Electron capture from B⁴⁺ (n = 3) into F⁸⁺ (n = 5)

An electron in ℝ³ has H = −½Δ − 9/r_A − 5/r_B in atomic units, with A and B fixed R apart. In ξ = (r_A+r_B)/R and η = (r_B−r_A)/R, the level 5gδ of FB¹³⁺ has axial angular momentum m = 2, no node in ξ and 2 nodes in η, and 6hδ has one more in η (the names are those of the united atom). How close do their energies E come for 11 ≤ R ≤ 18?

Bounds are rounded outwards (lower ones down, upper ones up). Percentages and the tables' bounds on the gap come from the printed numbers.

A's n = 5 parabolic state with n₁ = 0, n₂ = 2 has E ≈ −81/50 − 5/R − 25/(3R²), and B's n = 3 state with n₂ = 0 has E ≈ −25/18 − 9/R + 324/(25R³). To order 1/R these uncertified curves meet at 4/(52/225) = 17.3, and with all their terms at 14.6. Their combinations have 2 + 0 = 2 or 3 nodes in η.

With E = −2p²/R², 2r_Ar_B(H−E) is the sum of X = −∂(ξ²−1)∂ + 4/(ξ²−1) + p²(ξ²−1) − 14Rξ on ξ > 1 and Y = −∂(1−η²)∂ + 4/(1−η²) + p²(1−η²) − 4Rη on |η| < 1. Both levels use X's lowest eigenvalue α, with Y's third or fourth β. Those never coincide, so 5gδ and 6hδ can't cross. As α + β grows with p and vanishes at a level, the level is above a trial energy exactly when α + β > 0 there. On Laguerre and Legendre series, X and Y are diagonal plus a sum of squares. Dropping the squares beyond a cut gives exact floors under α and β, and zeroing the coefficients beyond it gives ceilings.
At R = 14.6746 and p = 14.6746, 5gδ has α ≤ −136.7561 and β ≤ 136.7558, so α + β ≤ −0.0003, and 6hδ has α ≥ −136.75613 and β ≥ 136.75636, so α + β ≥ 0.00023. In Y, 215.3(1−η²) − 58.70η crests at η = −0.14 with the value 219.3, 82.5 above 5gδ's β ≈ 136.8, so the electron has to tunnel from B to A.

At 14.6746, cuts at N Laguerre and L Legendre terms give:
N | L | 5gδ | 6hδ | apart by at least | time
2 | 13 | [−2.19, −1.99] | [−2.02, −1.97] | overlap | 8 ms
2 | 15 | [−2.027, −1.999] | [−2.010, −1.997] | overlap | 8 ms
3 | 17 | [−2.0011, −1.9999] | [−2.0001, −1.9998] | overlap | 9 ms
3 | 19 | [−2.000071, −2.000000] | [−2.000047, −1.999990] | overlap | 10 ms
4 | 21 | [−2.00000630, −2.00000576] | [−1.99999674, −1.99999619] | 0.00000902 | 10 ms
4 | 24 | [−2.00000590, −2.00000580] | [−1.99999632, −1.99999623] | 0.00000948 | 10 ms

From 11 to 18 the two trade places. The last column has each one's probability (uncertified) of being on B's side of the crest in Y's potential.
R | 5gδ | 6hδ | gap ≤ | on B
11 | [−2.204, −2.203] | [−2.147, −2.146] | 0.058 | >0.99, <0.01
14.673 | [−2.000069, −2.000068] | [−2.000046, −2.000045] | 2.4×10⁻⁵ | 0.95, 0.05
14.674 | [−2.000029, −2.000028] | [−2.000016, −2.000015] | 1.4×10⁻⁵ | 0.82, 0.18
14.6746 | [−2.000005816, −2.000005815] | [−1.999996245, −1.999996244] | 9.58×10⁻⁶ | 0.52, 0.48
14.675 | [−1.999993, −1.999992] | [−1.999982, −1.999981] | 1.2×10⁻⁵ | 0.28, 0.72
14.676 | [−1.999962, −1.999961] | [−1.999942, −1.999941] | 2.1×10⁻⁵ | 0.06, 0.94
18 | [−1.924, −1.923] | [−1.888, −1.887] | 0.037 | <0.01, >0.99

A table says nothing between its rows, but the product RE falls as R grows, by the virial theorem. So on a stretch [x, y] the gap is at least (y × 6hδ's floor at y − x × 5gδ's ceiling at x)/y. For instance,
on [17.68, 18], (17.68×1.929 − 18×1.888)/18 ≥ 0.00670;
on [17.39, 17.68], (17.39×1.935 − 17.68×1.897)/17.68 ≥ 0.00626;
on [17.13, 17.39], (17.13×1.94 − 17.39×1.905)/17.39 ≥ 0.00599;
on [14.674616, 14.674652], (14.674616×2.0000052 − 14.674652×1.9999945)/14.674652 ≥ 5.79×10⁻⁶;
on [14.67458, 14.674616], (14.67458×2.0000065 − 14.674616×1.9999957)/14.674616 ≥ 5.89×10⁻⁶;
on [14.674544, 14.67458], (14.674544×2.0000078 − 14.67458×1.999997)/14.67458 ≥ 5.89×10⁻⁶;
on [11.27, 11.58], (11.27×2.183 − 11.58×2.116)/11.58 ≥ 0.00856;
on [11, 11.27], (11×2.203 − 11.27×2.132)/11.27 ≥ 0.0182.
211 stretches prove a gap of at least 5.00×10⁻⁶, 315 stretches (4.3 s) prove 8.80×10⁻⁶, and 505 stretches (6.9 s) prove 9.40×10⁻⁶. So the least gap is in [9.40×10⁻⁶, 9.58×10⁻⁶], which fixes it to 1.9%; its top end is 0.00069% of B⁴⁺'s n = 3 binding energy.

The slopes of the two series differ by 4/R² − 16.7/R³ − 38.9/R⁴ = 0.0124 at R = 14.7. With that, Landau–Zener theory (no bound) gives even odds of capture in one passage at the radial speed π(9.58×10⁻⁶)²/(2 ln 2 × 0.0124) = 1.7×10⁻⁸.